Is HNSi linear or bent?

Let ρ be the departure of the H–N–Si angle of HNSi from 180°, in radians, and model the bend as motion in a whole plane with radius ρ. In cm⁻¹,

H = −20.2∇² + V, V = 3594ρ² − 329ρ⁴ + 87ρ⁶.

V was fitted to CCSD(T)/def2-TZVPP energies along a relaxed scan to ρ = 0.8 (rms error 0.9 cm⁻¹), and K = 20.2 comes from the mass-weighted length of that path's inner part; the rounded numbers define H. Its levels E(n, ℓ) have n radial nodes and angular momentum ℓ. Bound γ = 1 − 4[E(0,1) − E(0,0)]/[E(1,0) − E(0,0)], which is −1 for a harmonic linear molecule and +1 for a rigidly bent one. All claims are about this model, not about experiment.

Bounds, including derived ones, are rounded outwards (lower ones down, upper ones up). Slacks come from the printed numbers.

V is lowest at 180°, with harmonic quantum 2√(20.2·3594) = 538.9. Put t = ρ². The uncertainty relation in sector ℓ is ⟨−∇²⟩⟨t⟩ ≥ (ℓ + 1)², so a line under V(t) gives a bound. V exceeds its tangent at t = b by (−329 + 174b + 87t)(t − b)², which is nonnegative only for b ≥ 1.89. For ℓ = 0, b = 1.891 gives −0.12 + 2√(20.2·3283.0269), so E(0,0) ≥ 514. For ℓ = 1, b = 1.891 gives −0.12 + 4√(20.2·3283.0269), so E(0,1) ≥ 1029. For ℓ = 2, b = 1.891 gives −0.12 + 6√(20.2·3283.0269), so E(0,2) ≥ 1545.

From above, the radial function ρ^p exp(−kt) has ⟨tʲ⟩ = (p + 1)…(p + j)/(2k)ʲ and kinetic energy 2Kk(1 + ℓ²/p), or 2Kk at ℓ = 0. For ℓ = 0, p = 0 and k = 6.58 give kinetic energy 265.83200 and ⟨V⟩ = 273.10030 − 3.79939 + 0.22904, so E(0,0) ≤ 535.3620. For ℓ = 1, p = 1 and k = 6.55 give kinetic energy 529.2400 and ⟨V⟩ = 548.7023 − 11.5028 + 0.9288, so E(0,1) ≤ 1067.369. For ℓ = 2, p = 2 and k = 6.51 give kinetic energy 789.0120 and ⟨V⟩ = 828.1106 − 23.2892 + 2.3650, so E(0,2) ≤ 1596.199.

Barta's bound, the least local energy Hψ/ψ of a nodeless radial function, can follow the shape of V. The function exp(−5.4156t)(1 + 0.242t)^(−5) has local energy

(535.348 + 258.784t + 32.8936t² − 0.539658t³ + 22.8404t⁴ + 5.09507t⁵)/(1 + 0.242t)²,

which dips to 535.3335 at t = 0.087. The table gives its minimum, checked by Sturm's theorem, and each bound's slack, which is its distance to the opposite bound in the last row of the final table, relative to the zero-point energy 535.4.

ℓ | Barta's function | bound | slack | slack of the tangent | slack from above
0 | exp(−5.4156t)(1 + 0.242t)^(−5) | 535.333 | 0.0045% | 4.0% | 0.00089%
1 | ρ exp(−5.74346t)(1 + 0.331t)^(−2.6) | 1067.21 | 0.027% | 7.2% | 0.0025%
2 | ρ² exp(−5.4324t)(1 + 0.24t)^(−4.8) | 1596.04 | 0.026% | 9.6% | 0.0041%

E(1,0) has a node, so Barta's bound does not reach it. Write V = −1026.432 + 3720.09ρ² + (140.8 + 87ρ²)(ρ² − 2.7)², and replace the square of R = ρ² − 2.7 by RPR ≤ R², where P projects on N states of the oscillator in front (and likewise for ρR, with ρ times those states), as Bazley and Fox do. That lowers every level and leaves a finite matrix. With Ritz values from above, in N + 2 states:

N | E(0,0) | E(0,1) | E(0,2) | E(1,0) | γ | time
1 | [533.5, 535.4] | [1064.9, 1067.4] | [1593.8, 1596.2] | [657, 1594] | [−17, 0] | 10 ms
2 | [535.35636, 535.35722] | [1067.3544, 1067.3558] | [1596.1759, 1596.1771] | [1590.6, 1593.1] | [−1.0166, −1.0118] | 10 ms
3 | [535.35718, 535.35722] | [1067.3556, 1067.3558] | [1596.1768, 1596.1771] | [1593.0267, 1593.0284] | [−1.01197, −1.01196] | 10 ms
4 | [535.35721, 535.35722] | [1067.3557, 1067.3558] | [1596.1770, 1596.1771] | [1593.0279, 1593.0284] | [−1.01197, −1.01196] | 10 ms

So in this model HNSi is close to the linear limit. E(1,0) − E(0,2), which is zero for an oscillator, lies in [−3.1492, −3.1486].

Gaps and ratios use the printed bounds unless stated. Intermediate decimals and uncertified values are each rounded from full precision. The verdict uses the row N = 4.